Casimir bounds for V₄ as a centred triangle

All 4 sites are V⁴⁺ (s = 1/2). H = Σ J Sᵢ·Sⱼ over 6 bonds (model values, cm⁻¹):
J = 120 on 2–3, 2–4, 3–4
J = 40 on 1–2, 1–3, 1–4
Bound E₀, the lowest of its 16 energies, by splitting H into solvable pieces.

Bounds are rounded outwards (lower ones down, upper ones up). Gaps come from the printed bounds.

If H is a sum of pieces, E₀ is at least the sum of their lowest eigenvalues. S(A) sums the spins on the sites A, so S(A)² = Σ s(s+1) + 2Σ Sᵢ·Sⱼ. Two such spins of sizes a and b, coupled to c (written a ⊗ b → c), have S(A)·S(B) = [c(c+1) − a(a+1) − b(b+1)]/2. Images are under the 6 symmetries generated by (3 4) and (2 3).

Minimizing each bond, E₀ ≥ −3×40×(1/2)×(1/2 + 1) − 3×120×(1/2)×(1/2 + 1) = −360. That would need S₁·S(2,3,4) = −3×0.75 = −2.25, below its minimum −1.25.

A star is a site with some of its neighbours. A linear program shares the couplings among stars:
  40 S₂·S(1,3,4) ≥ −40×(1/2)×(3/2 + 1) = −50; likewise S₃·S(1,2,4) and S₄·S(1,2,3)
  20 S₂·S(3,4) ≥ −20×(1/2)×(1 + 1) = −20; likewise S₃·S(2,4) and S₄·S(2,3)
Pairs in several pieces get their full J: 2×40 + 2×20 = 120 on 2–3 (and pairs equivalent by symmetry). So E₀ ≥ −3×50 − 3×20 = −210. No weights do better: ⟨Sᵢ·Sⱼ⟩ = −0.25 on 1–2, 1–3, 1–4; −0.5 on 2–3, 2–4, 3–4 obeys all such inequalities at this energy. But it makes S(2,3,4)² = 2.25 + 2×(−3×0.5) = −0.75, below its minimum 0.75.

Adding triangles and tetrahedra:
  20 S(1,2,3,4)² ≥ 0
  40 S(2,3,4)² ≥ 40×(1/2)×(3/2) = 30
Pairs in several pieces get their full J: 80 + 40 = 120 on 2–3. Subtract the squares' s(s+1) terms, 200×0.75 = 150. So E₀ ≥ 30 − 150 = −120.

Any state's mean energy bounds E₀ from above. A collinear state with 2, 3 down frustrates 1–4, 2–3 and gives −2×30 − 2×10 + 10 + 30 = −40. In a coupled state Sᵢ acts as gᵢS(A) (projection theorem), with g = 1 at first. Joining A to B adds the energy K times the product S(A)·S(B), where K = Σ J gᵢgⱼ over the bonds between them:
  Align S(1,4) to 1: g = 1/2, inner bonds 40×0.25 = 10.
  Align S(2,3) to 1: g = 1/2, inner bonds 120×0.25 = 30.
  S(1,4) with S(2,3), 1 ⊗ 1 → 0: product (0 − 2 − 2)/2 = −2, K = 2×40×(1/2)×(1/2) + 2×120×(1/2)×(1/2) = 80, energy −160.
So E₀ ≤ 10 + 30 − 160 = −120, with S = 0.

method | certified E₀ | relative gap to −120.00
6 bonds | ≥ −360.00 | 200%
+ 16 stars | ≥ −210.00 | 75%
+ 5 triangles and tetrahedra | ≥ −120.00 | 0
SDP, ⟨O†O⟩ ≥ 0 for O linear in the spins (2 moments, <0.1 s) | ≥ −140.01 | 17%
SDP, O quadratic (3 moments, <0.1 s) | ≥ −120.0001 | <0.001%
collinear | ≤ −40.00 | 67%
coupled | ≤ −120.00 | 0

The bounds meet: E₀ = −120 cm⁻¹ exactly, and the coupled state minimizes every piece of the last split at once.